⁶⁸As in the p3/2–f5/2–p1/2 shell model with a quadrupole force

⁶⁸As is modelled as five protons and seven neutrons outside an inert ⁵⁶Ni core, in the finite basis of the orbits 1p3/2, 0f5/2 and 1p1/2 at ε = 0, 0.8 and 1.1 MeV. They interact only through the force −0.05 MeV·(r₁r₂/b²)² P₂(cos θ₁₂) between distinct nucleons, for oscillator orbitals of length b. Bound the ground-state energy E, the lowest of 69,784 levels.

Bounds are rounded outwards (lower ones down, upper ones up). Gaps come from the printed numbers, and each set of other percentages is rounded to sum to 100%, counting any unlisted rest.

Diagonal elements of the interaction V, in MeV:
p3/2–p3/2, J = 0…3: −0.203, −0.041, 0.121, −0.041
p3/2–f5/2, J = 1…4: −0.174, 0.050, 0.101, −0.075 (T = 0) and −0.150, −0.004, 0.154, −0.041 (T = 1)
p3/2–p1/2, J = 1, 2: −0.203, −0.041 (T = 0) and 0.203, 0.041 (T = 1)
f5/2–f5/2, J = 0…5: −0.231, −0.152, −0.023, 0.096, 0.116, −0.083
f5/2–p1/2, J = 2, 3: 0.028, −0.140 (T = 0) and −0.028, 0.140 (T = 1)
p1/2–p1/2, J = 0, 1: 0, 0
Between J = 0 pairs in p3/2, f5/2, p1/2, V ≈ [−0.203, −0.049, −0.286; −0.049, −0.231, −0.242; −0.286, −0.242, 0].

Average over all determinants of protons (p3/2)⁴ (f5/2)¹, neutrons (p3/2)⁴ (f5/2)³. Pair counts times means of the unrounded V, isospin 0 then 1, are 10·(−0.0405) + 18·0.0675 for p3/2–p3/2, 8·(−0.0100) + 24·0.0100 for p3/2–f5/2 and 1.75·(−0.0331) + 4.25·0.0463 for f5/2–f5/2. With Σε = 3.2, this centroid gives E ≤ 4.31.

H is the sum over 66 pairs of V + (ε₁ + ε₂)/11, whose lowest eigenvalues, with their (J, T), are at least −0.433 (0, 1), −0.410 (1, 0), −0.345 (1, 0), −0.273 (2, 0) and −0.255 (2, 1). So E ≥ 66·(−0.433) ≥ −28.58. By Yang's bound one pair state holds at most 12·14/(2·24) = 7/2 pairs, so filling the multiplets gives E ≥ (21/2)·(−0.433) + (21/2)·(−0.410) + (21/2)·(−0.345) + (35/2)·(−0.273) + 17·(−0.255) ≥ −21.59.

Minimizing ⟨H⟩ over two-body density matrices that obey necessary conditions gives a lower bound. Coupled to good angular momentum, the matrix has 63 entries, with ⟨T²⟩ ≥ 2. D, Q and G require ⟨O†O⟩ ≥ 0 for O = aa, a†a† and a†a, and T1 and T2 require ⟨O†O + OO†⟩ ≥ 0 for a†a†a† and a†a†a, in blocks labelled by the rank and isospin of O. Where a row's optimum clearly violates a block not yet imposed, one is named. The last row gives up isospin averaging, to fix exactly Z = 5 valence protons.
conditions | blocks, largest size | E ≥ | gap | violated eigenvalue | time
D | 10, 5 | −28.52 | 1704% | G(1, 0): −8.0 | 40 ms
DQ | 20, 5 | −25.89 | 1559% | G(1, 0): −5.0 | 70 ms
DG | 22, 8 | −1.05 | 195% | Q(1, 0): −0.077 | 90 ms
DQG | 32, 8 | −0.90 | 186% | T1(1/2, 1/2): −0.39 | 0.1 s
+T1 | 45, 22 | 1.15 | 74% | T2(5/2, 1/2): −0.083 | 0.2 s
+T2 | 60, 66 | 1.42 | 59% | – | 1 s
+sharp Z | 64, 130 | 1.74 | 41% | – | 16 s
From above, Hartree–Fock (0.3 s) gives 3.13 and diagonalization (69,784 states, 13 s) gives 2.49. So 1.74 ≤ E ≤ 2.49 MeV, with the lower bound from the +sharp Z row, whose own certificate isn't printed. Gaps to that upper bound are shares of 1.82 MeV, the trial state's gain below the centroid.

In the trial state, the DQG certificate's squares make up its gap of 3.39 MeV (G 62%, Q 28%, D 10%). Of its 12 G blocks, these matter most. Listed, from unrounded values, are the lowest eigenvalue at the DQ optimum, the MeV lost if the block is dropped, its squares' value in the trial state, and the main transitions in its leading square (where that is well determined).
block | eigenvalue | loss | value | transitions
(1, 0) | −5.00 | 2.3 | 0.19 | 40% p3/2→p3/2, 39% f5/2→f5/2, 19% f5/2→p3/2
(1, 1) | −1.33 | 1.0 | 0.54 | 42% f5/2→p3/2, 24% f5/2→f5/2, 20% p1/2→p1/2
(2, 0) | −5.00 | 0.19 | 0.25 | 35% f5/2→p3/2, 20% p1/2→p3/2, 16% p1/2→f5/2
(4, 0) | −5.00 | 0.15 | 0.29 | 68% f5/2→p3/2, 18% p3/2→f5/2, 14% f5/2→f5/2
(2, 1) | −1.33 | 0.14 | 0.48 | 47% p1/2→p3/2, 24% f5/2→p1/2, 22% f5/2→p3/2
(0, 0) | 6.00 | 0.090 | 0.06 | –
(3, 1) | −1.33 | 0.064 | 0.20 | 58% p1/2→f5/2, 21% f5/2→p1/2, 12% f5/2→f5/2
(3, 0) | −5.00 | 0.057 | 0.09 | 43% p1/2→f5/2, 27% f5/2→f5/2, 17% f5/2→p1/2

The orbits' occupations (uncertified), and the number of pairs in the fullest J = 0 isotriplet, with I the total spin:
optimum | p3/2 | f5/2 | p1/2 | pairs | ⟨I²⟩
DQ | 4.00 | 6.00 | 2.00 | 66.00 | −690.0
DQG | 4.58 | 6.09 | 1.33 | 2.79 | 0.2
+T1 | 6.05 | 5.36 | 0.59 | 2.54 | 0.01
+T2 | 6.13 | 5.28 | 0.59 | 2.31 | 0.7
Hartree–Fock | 6.01 | 5.34 | 0.66 | 1.80 | 18.3
diagonalization | 5.95 | 5.36 | 0.69 | 1.89 | 0.0

With ⟨H⟩ ≤ 2.49 added, the last rung proves that the lowest state has, on average, 4.39 to 7.59 nucleons in p3/2, 3.47 to 7.02 in f5/2 and 0.07 to 2.04 in p1/2. So p3/2 holds at least 0.41 fewer than the 8 of simple filling.